One electron on the bare nuclei of CH₅NO (SMILES NCO)

The 8 nuclei of CH₅NO are fixed by this idealized Z-matrix, in bohr and degrees:
N1
C2 N1 2.7
O3 C2 2.65 N1 107
H4 N1 1.95 C2 108 O3 65
H5 N1 1.9 C2 109 O3 175
H6 C2 2.05 N1 112 H4 −55
H7 C2 2.05 N1 111 H4 180
H8 O3 1.85 C2 103 N1 40
One nonrelativistic electron in ℝ³ has H = −½Δ − Σ Zᵢ/rᵢ in atomic units. We enclose the deepest levels of this ion, CH₅NO²⁵⁺.

Bounds are rounded outwards (lower ones down, upper ones up). Percentages come from the printed numbers.

Near a nucleus Z, the other 7 attract by Φ + U₁ + U₂ + …, where the multipole Uₗ has the angular mean square (Mₗrˡ)²/(2l+1), so M₁ is the field. Its 1s level should be near e = −Z²/2 − Φ. Distances are shown rounded, but all sums use them unrounded.
N1: Φ = 6/2.7 + 8/4.30 + 1/1.95 + 1/1.9 + 1/3.95 + 1/3.93 + 1/4.20 ≈ 5.867, so e ≈ −30.367. The fields, 0.82 from C2, 0.43 from O3, 0.28 from H5, 0.26 from H4 and 3 more, combine to M₁ = 1.17; M₂ = 0.327 and M₃ = 0.201.
C2: Φ = 7/2.7 + 8/2.65 + 1/3.79 + 1/3.77 + 2×1/2.05 + 1/3.56 ≈ 7.397, so e ≈ −25.397. The fields, 1.1 from O3, 0.96 from N1, 0.24 from H6, 0.24 from H7 and 3 more, combine to M₁ = 1.11; M₂ = 0.329 and M₃ = 0.313.
O3: Φ = 7/4.30 + 6/2.65 + 1/4.74 + 1/5.96 + 1/3.85 + 1/3.77 + 1/1.85 ≈ 5.336, so e ≈ −37.336. The fields, 0.85 from C2, 0.38 from N1, 0.29 from H8, 0.070 from H7 and 3 more, combine to M₁ = 1.35; M₂ = 0.351 and M₃ = 0.170.

Cutting space into disjoint balls and their exterior, with Neumann conditions, lowers every level. For a nucleus alone in a ball of radius d, the slopes of hydrogen's regular s and p solutions at Zd give floors, in units of Z²: O (d = 1.1) has its first two levels above −0.501×64 and −0.151×64; N (d = 0.8) has its first two levels above −0.503×49 and −0.181×49; C (d = 0.9) has its first two levels above −0.504×36 and −0.183×36; H (d = 0.6) has no level under −2.557. In O3's ball the others attract by at most Σ Z/(distance − 1.1) ≈ 7/3.20 + 6/1.55 + 1/3.64 + 1/4.86 + 1/2.75 + 1/2.67 + 1/0.75, which rounds up to 8.7. The exterior's potential is harmonic, so it is lowest on some ball's surface. For each ball, here are that attraction, the floors under its first two levels, and the floor under the potential on its surface.
ball | others | first | second | surface
N1 | 8.2 | −32.9 | −17.1 | −17.0
C2 | 11.3 | −29.5 | −17.9 | −18.0
O3 | 8.7 | −40.8 | −18.4 | −16.0
H8 (the worst H) | 11.3 | −13.9 | – | −13.0
So at most 3 levels lie under ρ = −18.4, set by O3's second level, and the ground energy is at least −40.8, against −338 for the united atom.

With that count, Temple's lower bound lies about σ²/(−18.4 − e) under the energy of a trial function with variance σ². A plain 1s has σ² ≈ M₁²/Z² + 9M₂²/2Z⁴ + 45M₃²/Z⁶. The factor 1 + Σ Uₗ(1/(lZ²) + r/((l+1)Z)), over l ≤ L, cancels those multipoles and gains about 9M₁²/4Z⁴ + 15M₂²/2Z⁶ + 525M₃²/8Z⁸.
N1: σ² ≈ 1.17²/49 + 0.327²/534 + 0.201²/2614 ≈ 0.028, and with every remainder bounded it is at most 0.029, costing 0.029/12.0 = 0.0024. Polarizing gains 0.0013 + 6.8×10⁻⁶ + 4.6×10⁻⁷, and leaves σ² ≤ 0.00030, 3.8×10⁻⁵, 1.8×10⁻⁵ for L = 1, 2, 3.
C2: σ² ≈ 1.11²/36 + 0.329²/288 + 0.313²/1037 ≈ 0.035, and with every remainder bounded it is at most 0.035, costing 0.035/7.00 = 0.0050. Polarizing gains 0.0021 + 1.7×10⁻⁵ + 3.8×10⁻⁶, and leaves σ² ≤ 0.00060, 0.00019, 6.0×10⁻⁵ for L = 1, 2, 3.
O3: σ² ≈ 1.35²/64 + 0.351²/910 + 0.170²/5825 ≈ 0.029, and with every remainder bounded it is at most 0.029, costing 0.029/18.9 = 0.0015. Polarizing gains 0.0010 + 3.5×10⁻⁶ + 1.1×10⁻⁷, and leaves σ² ≤ 0.00019, 1.5×10⁻⁵, 8.6×10⁻⁶ for L = 1, 2, 3.

Lehmann's method treats the 3 functions together: if (H−λ)(H−ρ) is negative on the span of m of them, m levels lie between λ and ρ. Terms between sites are bounded by Cauchy–Schwarz. This and Ritz's upper bounds take 0.3 s of interval arithmetic. The table has each level's enclosure without polarization, its widths before rounding as L grows, and the best enclosure.
level | near | L=0 | widths at L=1, 2, 3 | best | width/Φ
1 | O3 | [−37.3375, −37.3359] | 1×10⁻⁵, 7×10⁻⁷, 4×10⁻⁷ | [−37.3369612, −37.3369607] | 9×10⁻⁶%
2 | N1 | [−30.3692, −30.3667] | 2×10⁻⁵, 3×10⁻⁶, 1×10⁻⁶ | [−30.368028, −30.368026] | 3×10⁻⁵%
3 | C2 | [−25.4023, −25.3972] | 9×10⁻⁵, 3×10⁻⁵, 8×10⁻⁶ | [−25.399396, −25.399386] | 0.0001%

To more digits C2's e is in [−25.3972348, −25.3972347], so level 3 lies between 0.00215 and 0.00217 below it. The balls' −40.8 was 9.3% too low.